Barta bounds for the 3dπ level of PH¹⁵⁺ at R = 1.5

An electron in ℝ³ has H = −½Δ − 15/r_A − 1/r_B in atomic units, with A and B fixed 1.5 apart. With ξ = (r_A+r_B)/1.5 and η = (r_B−r_A)/1.5, 3dπ is ρe^(iφ)f(ξ)g(η), in cylindrical ρ and φ, where f has no node and g has one node. We enclose its energy E without any integral.

Bounds are rounded outwards (lower ones down, upper ones up). Gaps come from the printed bounds.

For E = −(8/9)p², 2r_Ar_B(H−E) acts on fg as the sum of
X = −(ξ²−1)∂² − 4ξ∂ + p²(ξ²−1) − 24ξ and Y = −(1−η²)∂² + 4η∂ + p²(1−η²) − 21η.
X's lowest eigenvalue α and Y's second β grow with p and cancel at 3dπ, so α + β ≥ 0 at some p proves E ≥ −(8/9)p². Barta's inequality, applied between the nodes, keeps them within the ranges of Xf/f and Yg/g for trial functions with the right numbers of nodes. These ratios have poles unless Xf and Yg vanish at the nodes.

From below, take p = 3.872, t = (ξ−1)/(ξ+1) in [0,1), and f = (ξ+1)^(1.1) e^(−3.872ξ)h(t). Then Xf/f has the term (7.744×3.1 − 24)ξ ≥ 0.0064, and the rest is −10.7184 − 2.31t − [t(1−t)²h″ + (2 − 15.288t − 2.2t²)h′]/h. Put h = exp(∫v dt) with v = 0.146. That makes the rest
−11.0104 − 0.0993t + 0.3638t² − 0.0213t³,
whose turning and end values are −11.0104 at t = 0, −11.0172 at 0.14 and −10.7672 at 1. Adding the ξ term's 0.0064, α ≥ −11.011.
Put g = (η−0.767)exp(∫v dη) with v = ℓ + (η−0.767)(0.195 − 0.182η), where ℓ ≈ 3.7259 has the least degree that makes Yg vanish at 0.767. Then Yg/g = 14.9924 − 21η − 14.9924η² − (1−η²)(13.1249 + 2.0293η − 1.1898η² − 0.1218η³ + 0.0331η⁴) + 4η(3.5763 + 0.3346η − 0.182η²) − (−9.3256 − 7.8158η − 0.39η² + 0.364η³), the last bracket coming from differentiating the factor (η−0.767). That is
11.1931 − 0.9080η + 1.0507η² + 1.0590η³ − 1.2230η⁴ − 0.1218η⁵ + 0.0331η⁶,
whose turning and end values are 11.0247 at η = −1, 11.7402 at −0.61, 11.0304 at 0.35, 11.1513 at 0.83 and 11.0832 at 1. So β ≥ 11.024, α + β ≥ 0.013, and E ≥ −(8/9)(3.872)² ≥ −13.327. Here and below, coefficients are shown rounded, but each step and value uses the exact ones.

From above, take p = 3.859, and f = (ξ+1)^(1.1096) e^(−3.859ξ)h(t). Then Xf/f has the term (7.718×3.1096 − 24)ξ ≤ −0.0001072, and the rest is −10.7831 − 2.3408t − [t(1−t)²h″ + (2 − 15.2168t − 2.2192t²)h′]/h. Put h = exp(∫v dt) with v = 0.1343. That makes the rest
−11.0517 − 0.3152t + 0.3341t² − 0.0180t³,
whose turning and end values are −11.0517 at t = 0, −11.1281 at 0.49 and −11.0509 at 1. Adding the ξ term's −0.0001072, α ≤ −11.050.
Put g = (η−0.7664)exp(∫v dη) with v = ℓ + (η−0.7664)(0.1074 − 0.047η), where ℓ ≈ 3.7147 has the least degree that makes Yg vanish at 0.7664. Then Yg/g = 14.8919 − 21η − 14.8919η² − (1−η²)(13.3377 + 0.9479η − 0.3209η² − 0.0135η³ + 0.0022η⁴) + 4η(3.6324 + 0.1434η − 0.047η²) − (−9.4791 − 7.5234η − 0.2148η² + 0.094η³)
= 11.0333 + 0.1050η − 0.4449η² + 0.6794η³ − 0.3231η⁴ − 0.0135η⁵ + 0.0022η⁶,
whose turning and end values are 9.4966 at η = −1, 11.0414 at 0.19, 11.0389 at 0.47, 11.0446 at 0.85 and 11.0385 at 1. So β ≤ 11.045, α + β ≤ −0.005, and E ≤ −(8/9)(3.859)² ≤ −13.237.

At p = 3.872, α's floor −11.011 becomes −13.03 without the coefficient 0.146. At p = 3.872, β's floor 11.024 becomes 4.95 with the node 0.767 at 0.717, 3.02 with the node 0.767 at 0.817, 9.64 without the coefficient 0.195 and 9.73 without the coefficient −0.182. Without (ξ+1)^(1.1), Xf/f would fall like −8.512ξ and give no bound.

Tuning p, the nodes and the polynomials in the two exponents, of the listed degrees in t and η, gives these bounds on E. It starts from a fit to the finite-difference results below. The slack is how far the floors lie under α and β at the true p.
degrees | lower | upper | gap/(−E) | slack under α, β | time
0, 1 | −17.1 | −13.0 | 31% | 2, 2 | 50 ms
0, 2 | −14.7 | −13.0 | 13% | 2, 0.4 | 70 ms
1, 3 | −13.306 | −13.242 | 0.48% | 0.002, 0.06 | 0.1 s
1, 4 | −13.276 | −13.245 | 0.23% | 0.002, 0.01 | 0.1 s
2, 5 | −13.2693 | −13.2672 | 0.016% | 0.0002, 0.002 | 90 ms
3, 7 | −13.267588 | −13.267509 | 0.00060% | <10⁻⁶, 9×10⁻⁵ | 0.1 s
4, 9 | −13.2675331 | −13.2675316 | 1.1×10⁻⁵% | <10⁻⁶, <10⁻⁶ | 0.3 s

Finite differences, uncertified, give E ≈ −13.2675 and α = −β ≈ −11.06, with g vanishing at η ≈ 0.766.